⁷²As in the p3/2–f5/2–p1/2 shell model with a surface delta force, spin 0

⁷²As is modelled as five protons and eleven neutrons outside an inert ⁵⁶Ni core, in the finite basis of the orbits 1p3/2, 0f5/2 and 1p1/2 at ε = 0, 0.8 and 1.1 MeV. They interact only through the surface delta force −4πA δ(Ω₁₂), with all radial integrals set to 1 and A = 0.4 MeV for pairs of isospin 0 and 0.25 MeV for isospin 1. Bound E, the lowest of the 68 levels with spin I = 0.

Bounds are rounded outwards (lower ones down, upper ones up). Gaps come from the printed numbers, and each set of other percentages is rounded to sum to 100%, counting any unlisted rest.

Diagonal elements of the interaction V, in MeV:
p3/2–p3/2, J = 0…3: −0.50, −0.48, −0.10, −0.48
p3/2–f5/2, J = 1…4: −1.44, −0.57, −0.30, −0.57 (T = 0) and 0, −0.09, 0, −0.29 (T = 1)
p3/2–p1/2, J = 1, 2: −0.80, −0.48 (T = 0) and 0, −0.20 (T = 1)
f5/2–f5/2, J = 0…5: −0.75, −0.65, −0.17, −0.37, −0.07, −0.57
f5/2–p1/2, J = 2, 3: −0.32, −0.80 (T = 0) and −0.30, 0 (T = 1)
p1/2–p1/2, J = 0, 1: −0.25, −0.40
Between J = 0 pairs in p3/2, f5/2, p1/2, V ≈ [−0.50, −0.61, −0.35; −0.61, −0.75, −0.43; −0.35, −0.43, −0.25].

Average over all determinants of protons (p3/2)⁴ (f5/2)¹, neutrons (p3/2)⁴ (f5/2)⁶ (p1/2)¹. Pair counts times means of the unrounded V, isospin 0 then 1, are 10·(−0.480) + 18·(−0.167) for p3/2–p3/2, 14·(−0.600) + 42·(−0.125) for p3/2–f5/2, 2·(−0.600) + 6·(−0.125) for p3/2–p1/2, 3.5·(−0.514) + 17.5·(−0.150) for f5/2–f5/2 and 0.5·(−0.600) + 6.5·(−0.125) for f5/2–p1/2. With Σε = 6.7, this centroid, taken without regard to spin, is −22.24.

H is the sum over 120 pairs of V + (ε₁ + ε₂)/15, whose lowest eigenvalues, with their (J, T), are at least −2.323 (1, 0), −1.425 (0, 1), −1.317 (1, 0), −1.295 (2, 0), −1.263 (3, 0) and −0.772 (2, 1). So E ≥ 120·(−2.323) ≥ −278.76. By Yang's bound one pair state holds at most 16·10/(2·24) = 10/3 pairs, so filling the multiplets gives E ≥ 10·(−2.323) + 10·(−1.425) + 10·(−1.317) + (50/3)·(−1.295) + (70/3)·(−1.263) + 50·(−0.772) ≥ −140.31.

Minimizing ⟨H⟩ over two-body density matrices that obey necessary conditions gives a lower bound. Coupled to good angular momentum, the matrix has 63 entries, with ⟨I²⟩ = 0 and ⟨T²⟩ ≥ 12. D, Q and G require ⟨O†O⟩ ≥ 0 for O = aa, a†a† and a†a, and T1 and T2 require ⟨O†O + OO†⟩ ≥ 0 for a†a†a† and a†a†a, in blocks labelled by the rank and isospin of O. Where a row's optimum clearly violates a block not yet imposed, one is named. The last row gives up isospin averaging, to fix exactly Z = 5 valence protons.
conditions | blocks, largest size | E ≥ | gap | violated eigenvalue | time
D | 10, 5 | −127.22 | 9804% | G(1, 0): −6.3 | 40 ms
DQ | 20, 5 | −44.05 | 1958% | G(1, 0): −2.0 | 50 ms
DG | 22, 8 | −32.34 | 853% | Q(3, 0): −0.26 | 0.1 s
DQG | 32, 8 | −29.04 | 542% | T2(1/2, 1/2): −0.20 | 0.2 s
+T1 | 45, 22 | −29.04 | 542% | T2(1/2, 1/2): −0.20 | 0.3 s
+T2 | 60, 66 | −26.40 | 292% | – | 1 s
+sharp Z | 64, 130 | −24.11 | 76% | – | 20 s
From above, diagonalization (1,290 states, 0.6 s) gives −23.30. So −24.11 ≤ E ≤ −23.30 MeV, with the lower bound from the +sharp Z row, whose own certificate isn't printed. Gaps to that upper bound are shares of 1.06 MeV, the trial state's gain below the centroid.

In the trial state, the DQG certificate's squares make up its gap of 5.74 MeV (Q 58%, G 42%). Of its 12 G blocks, these matter most. Listed, from unrounded values, are the lowest eigenvalue at the DQ optimum, the MeV lost if the block is dropped, its squares' value in the trial state, and the main transitions in its leading square (where that is well determined).
block | eigenvalue | loss | value | transitions
(3, 0) | −0.73 | 1.9 | 0.95 | 53% p1/2→f5/2, 21% f5/2→f5/2, 18% f5/2→p3/2
(1, 0) | −2.03 | 1.9 | 0.38 | –
(2, 0) | −1.41 | 1.3 | 0.81 | 50% f5/2→p3/2, 19% p1/2→p3/2, 11% p1/2→f5/2
(2, 1) | −0.22 | 0.021 | 0.16 | 21% f5/2→p1/2, 20% p1/2→p3/2, 18% p1/2→f5/2
(4, 0) | −0.30 | 0.016 | 0.07 | 84% f5/2→f5/2, 11% f5/2→p3/2, 5% p3/2→f5/2

The orbits' occupations (uncertified), and the number of pairs in the fullest J = 0 isotriplet:
optimum | p3/2 | f5/2 | p1/2 | pairs
DQ | 5.16 | 8.75 | 2.09 | 12.96
DQG | 5.77 | 7.71 | 2.52 | 1.46
+T1 | 5.77 | 7.71 | 2.52 | 1.46
+T2 | 6.02 | 7.86 | 2.12 | 2.26
diagonalization | 7.11 | 6.80 | 2.09 | 2.61

The lowest level of each of these spins, with the same H, has these two lower bounds and upper bound:
I | DQG | +T2, proton number fixed exactly | E ≤
0 | −29.04 | −24.11 | −23.30
1 | −29.00 | −24.15 | −23.31
2 | −28.90 | −24.06 | −23.39
3 | −28.74 | −23.89 | −23.43
4 | −28.52 | −23.63 | −23.12
5 | −28.21 | −23.27 | −22.66
6 | −27.73 | −22.81 | −22.41
These figures can't order I = 0, 1, 2 or 4 against I = 3. Above the I = 3 level, I = 5 lies at 0.16 to 1.23 and I = 6 lies at 0.62 to 1.48 MeV.